H₅⁴⁺ as an irregular planar cluster, lowest π state: a lower bound from the local energy of a combination of Slater functions

An electron moves around these fixed nuclei, with positions (x, y, z) in bohr:
  1: charge 1 at (−1.8, 2.6, 0)
  2: charge 1 at (−3.1, −3.6, 0)
  3: charge 1 at (4.4, 3, 0)
  4: charge 1 at (7.1, −2.4, 0)
  5: charge 1 at (−6.7, 0.4, 0)
E is the lowest level that is odd in z. In atomic units, without the constant repulsion between the nuclei, H = −∇²/2 + V, where V is the sum over the nuclei of −(charge)/(distance from the nucleus). The lowest such state is χ = z times a positive function, as it has no nodes beyond those that its symmetry forces. Since ∇²χ = 0, ∇²(χf) = χΔf, where Δf = ∇²f + 2∇χ·∇f/χ.
A variational calculation with many Gaussians gives E ≈ −0.7040 (computed). The task is to prove a lower bound without a basis set.

Terms that are alike share a coefficient, and are written as sums:
  Σ is over all the nuclei
  Σ_C is over nucleus 3
  Σ_D is over nucleus 4
  Σ_K is over the pair (1, 5), 5.4 apart
  Σ_L is over the pair (2, 5), 5.4 apart
  Σ_M is over the pair (3, 4), 6.0 apart
  Σ_N is over the pair (1, 3), 6.2 apart
  Σ_O is over the pair (1, 2), 6.3 apart
  Σ_P is over the pair (2, 4), 10 apart
  Σ_T is over the triple (1, 2, 5)
Inside a sum, a, b and d are the electron's distances from the first, second and third nucleus. So |∇a| = 1 and Δa = 4/a, and c = ∇a·∇b is the cosine of the angle between the directions to the two nuclei. Also r² = x² + y² + z².

For a positive function P, which may have cusps but no kink across a surface, the local energy of φ = χP is
  W = Hφ/φ = V − ΔP/(2P).
For any state ψ of this symmetry, integration by parts gives ⟨ψ|H − W|ψ⟩ = ∫|∇ψ − ψ∇φ/φ|²/2 ≥ 0, so E ≥ inf W (Barta's inequality). If P is a linear combination of fixed functions, W ≥ a given bound is one linear constraint on the coefficients for each point, so the best bound comes from linear programs, and needs no integrals. Only a few constraints are active. Adding a multiple of f to P changes W at the rate ((V − W)f − Δf/2)/P. The sum of these rates, weighted by the active constraints' Lagrange multipliers, is the rate at which the best bound starts to change, so it gives the coefficient's sign. The exception is an f that outgrows P far away, as a negative coefficient would then make P negative. Limits are for ε → 0⁺. Where W diverges, the constraint is that its leading coefficient is not negative, and the rates are those of that coefficient. The rates use the printed coefficients. Multipliers and optimized values are only computed. The multipliers add up to 1, apart from those where W diverges, and negligible ones are left out. “Proved” means that P > 0 and W ≥ the bound were verified for all configurations by interval arithmetic on boxes, with 1/r as a coordinate far away, and with each pole bounded through its coefficient. Proved bounds are rounded down, and the gaps and their percentages come from the bounds and E as printed.

Far away, W tends to −k²/2 if P falls off as exp(−kr), so the bound can only approach E if k ≤ √(−2E) ≈ 1.19. Start with equal orbitals on all the nuclei, P = Σ(exp(−1.1a)). At a nucleus, W has a pole with coefficient 2.2/P minus the charge. For one nucleus of each kind:
  nucleus 1: P ≈ 1.005, coefficient 1.189
  nucleus 2: P ≈ 1.004, coefficient 1.191
  nucleus 3: P ≈ 1.002, coefficient 1.196
  nucleus 4: P ≈ 1.001, coefficient 1.198
  nucleus 5: P ≈ 1.005, coefficient 1.189
No pole is negative, and E ≥ −1.07 is proved, which leaves a gap of 0.37 to the computed E. W is lowest at (1.4, −1.1, 0), 4.9 from nucleus 1, which is constraint (1).

Each new term comes from a scan of simple ones, with exponents and constants sized from the variational calculation. Every candidate in turn is added, with all the coefficients roughly optimized, and is set aside if that fails or makes them very large. One of the rest is picked by how close its bound comes to the computed E, with a penalty for a long formula. The other candidates shown are sampled afterwards, favouring those that gain, but leaving out any that beat it or nearly tie. Pairs of the candidates shown are tried too, though some may be skipped. A pair is kept only if it looks clearly better than those tried that include the term picked and have no tiny coefficient. The search also tries dropping a term that it added earlier. These tries are reported only when they are adopted.

Round 1. About 220 candidates are tried for a term βf, including these:
  f = Σ_N(exp(−0.22a − 0.88b)), Δf = Σ_N((−0.88/a − 3.52/b + 0.0484(17 + 8c)) exp(−0.22a − 0.88b)).
  f = Σ_L(ab exp(−0.55a − 0.55b)), Δf = Σ_L((4a/b + 4b/a − 1.1a(3 + c) − 1.1b(3 + c) + 2c + 0.605ab(1 + c)) exp(−0.55a − 0.55b)). It outgrows P far away, so β ≥ 0.
  f = Σ_T((a + b + d) exp(−0.37a − 0.37b − 0.37d)).
  f = Σ_D(exp(−2a)), Δf = Σ_D((4 − 8/a) exp(−2a)).
  f = Σ_O((a + b)² exp(−0.55a − 0.55b)), Δf = Σ_O((8(a + b)/a − 2.2(a + b)²/a + 8(a + b)/b − 2.2(a + b)²/b + 4(1 + c) − 4.4(1 + c)(a + b) + 0.605(1 + c)(a + b)²) exp(−0.55a − 0.55b)). It outgrows P far away, so β ≥ 0.
With all the coefficients optimized again:
  f | rate at (1) | best β | bound
  Σ_N(exp(−0.22a − 0.88b)) | 0.045 | 0.16 | −1.06
  Σ_L(ab exp(−0.55a − 0.55b)) | 0.34 | 0.99 | −1.01
  Σ_T((a + b + d) exp(−0.37a − 0.37b − 0.37d)) | 0.30 | 2.6 | −1.00
  Σ_D(exp(−2a)) | −0.00070 | no gain (meaning under about 1% of what is left to gain)
  Σ_O((a + b)² exp(−0.55a − 0.55b)) | 9.9 | 0.24 | −0.94
Keep Σ_O((a + b)² exp(−0.55a − 0.55b)), so that P = Σ(exp(−1.1a)) + β Σ_O((a + b)² exp(−0.55a − 0.55b)).
With β = 0.2, E ≥ −0.95 is proved, which leaves a gap of 0.25.
At the optimum, the active constraint is:
  (1) (3.8, −0.5, 0.1), 3.6 from nucleus 3: multiplier 1

Round 2. About 220 candidates are tried for a term γf, including these:
  f = Σ_M(a² exp(−1.1b)), Δf = Σ_M((10 − 4.4a²/b + 1.21a² − 4.4ac) exp(−1.1b)).
  f = Σ_K(b² exp(−1.1a)), Δf = Σ_K((10 − 4.4b²/a + 1.21b² − 4.4bc) exp(−1.1a)).
  f = Σ_D(a² exp(−2a)), Δf = Σ_D((10 − 16a + 4a²) exp(−2a)).
  f = Σ_C(a² exp(−1.1a)), Δf = Σ_C((10 − 8.8a + 1.21a²) exp(−1.1a)).
With all the coefficients optimized again:
  f | rate at (1) | best γ | bound
  Σ_M(a² exp(−1.1b)) | −2.2 | no gain
  Σ_K(b² exp(−1.1a)) | −0.18 | no gain
  Σ_D(a² exp(−2a)) | −0.030 | −0.76 | −0.914
  Σ_C(a² exp(−1.1a)) | 1.2 | 0.064 | −0.893
Keep Σ_C(a² exp(−1.1a)), so that P = Σ(exp(−1.1a)) + β Σ_O((a + b)² exp(−0.55a − 0.55b)) + γ Σ_C(a² exp(−1.1a)).
With γ = 0.07 and β = 0.3, E ≥ −0.893 is proved, which leaves a gap of 0.19.
At the optimum, the active constraints are:
  (1) (−4.47, 0.37, 0), 2.2 from nucleus 5: multiplier 0.992
  (2) (3.8, −0.9, 0), 3.6 from nucleus 4: multiplier 0.008

Round 3. About 220 candidates are tried for a term δf, including these:
  f = Σ_M(a exp(−1.1b)), Δf = Σ_M((4/a − 4.4a/b + 1.21a − 2.2c) exp(−1.1b)).
  f = Σ_K(a exp(−1.1b)), Δf = Σ_K((4/a − 4.4a/b + 1.21a − 2.2c) exp(−1.1b)).
  f = Σ_P(exp(−0.88a − 0.22b)), Δf = Σ_P((−3.52/a − 0.88/b + 0.0484(17 + 8c)) exp(−0.88a − 0.22b)).
  f = Σ_O(exp(−0.88a − 0.22b)), Δf = Σ_O((−3.52/a − 0.88/b + 0.0484(17 + 8c)) exp(−0.88a − 0.22b)).
  f = Σ_M((a + b) exp(−0.55a − 0.55b)), Δf = Σ_M((4/a − 2.2(a + b)/a + 4/b − 2.2(a + b)/b − 2.2(1 + c) + 0.605(1 + c)(a + b)) exp(−0.55a − 0.55b)).
  f = Σ_T(exp(−0.37a − 0.37b − 0.37d)).
With all the coefficients optimized again:
  f | rates at (1), (2) | weighted sum | best δ | bound
  Σ_M(a exp(−1.1b)) | −0.000031, −0.22 | −0.0018 | no gain
  Σ_K(a exp(−1.1b)) | −0.24, −0.00025 | −0.24 | −0.093 | −0.877
  Σ_P(exp(−0.88a − 0.22b)) | −0.0016, 0.00057 | −0.0016 | −4.8 | −0.885
  Σ_O(exp(−0.88a − 0.22b)) | −0.00026, −0.0018 | −0.00027 | no gain
  Σ_M((a + b) exp(−0.55a − 0.55b)) | −0.00027, 0.50 | 0.0037 | no gain
  Σ_T(exp(−0.37a − 0.37b − 0.37d)) | 0.030, −0.00041 | 0.030 | 2.2 | −0.845
Keep Σ_T(exp(−0.37a − 0.37b − 0.37d)), so that P = Σ(exp(−1.1a)) + β Σ_O((a + b)² exp(−0.55a − 0.55b)) + γ Σ_C(a² exp(−1.1a)) + δ Σ_T(exp(−0.37a − 0.37b − 0.37d)).
With δ = 2, γ = 0.4 and β = 0.3, E ≥ −0.846 is proved, which leaves a gap of 0.14.

Round 4. So far k = 1.1. Try other values in P = Σ(exp(−ka)) + β Σ_O((a + b)² exp(−0.5ka − 0.5kb)) + γ Σ_C(a² exp(−ka)) + δ Σ_T(exp(−ka/3 − kb/3 − kd/3)), with k/3 rounded up to two digits, optimizing the coefficients for each:
  k = 0.85: −0.860
  k = 0.94: −0.852
  k = 1: −0.847
  k = 1.1: −0.845
So k stays at 1.1.

Round 5. About 220 candidates are tried for a term ηf, including these:
  f = Σ_N(ab exp(−0.55a − 0.55b)), Δf = Σ_N((4a/b + 4b/a − 1.1a(3 + c) − 1.1b(3 + c) + 2c + 0.605ab(1 + c)) exp(−0.55a − 0.55b)).
  f = z² exp(−1.1√(30 + r²))/(30 + r²), Δf = (6/(30 + r²) − 9.9z²/((30 + r²)√(30 + r²)) − 18z²/(30 + r²)² + 1.21r²z²/(30 + r²)² + 5.5r²z²/((30 + r²)²√(30 + r²)) + 8r²z²/(30 + r²)³) exp(−1.1√(30 + r²)).
  f = z² exp(−1.1√(10 + r²))/(10 + r²), Δf = (6/(10 + r²) − 9.9z²/((10 + r²)√(10 + r²)) − 18z²/(10 + r²)² + 1.21r²z²/(10 + r²)² + 5.5r²z²/((10 + r²)²√(10 + r²)) + 8r²z²/(10 + r²)³) exp(−1.1√(10 + r²)).
  f = Σ_O(b exp(−1.1a)), Δf = Σ_O((4/b − 4.4b/a + 1.21b − 2.2c) exp(−1.1a)).
With all the coefficients optimized again:
  f | best η | bound
  Σ_N(ab exp(−0.55a − 0.55b)) | 0.83 | −0.834
  z² exp(−1.1√(30 + r²))/(30 + r²) | −120 | −0.815
  z² exp(−1.1√(10 + r²))/(10 + r²) | −4.9 | −0.828
  Σ_O(b exp(−1.1a)) | no gain
Keep z² exp(−1.1√(30 + r²))/(30 + r²), so that P = Σ(exp(−1.1a)) + β Σ_O((a + b)² exp(−0.55a − 0.55b)) + γ Σ_C(a² exp(−1.1a)) + δ Σ_T(exp(−0.37a − 0.37b − 0.37d)) + ηz² exp(−1.1√(30 + r²))/(30 + r²).
With η = −120, δ = 5, γ = 0.39 and β = 0.4, E ≥ −0.819 is proved, which leaves a gap of 0.12.

In all, P = Σ(exp(−1.1a)) + 0.4 Σ_O((a + b)² exp(−0.55a − 0.55b)) + 0.39 Σ_C(a² exp(−1.1a)) + 5 Σ_T(exp(−0.37a − 0.37b − 0.37d)) − 120z² exp(−1.1√(30 + r²))/(30 + r²)
gives E ≥ −0.819. The gap is 16% of the binding energy, −E.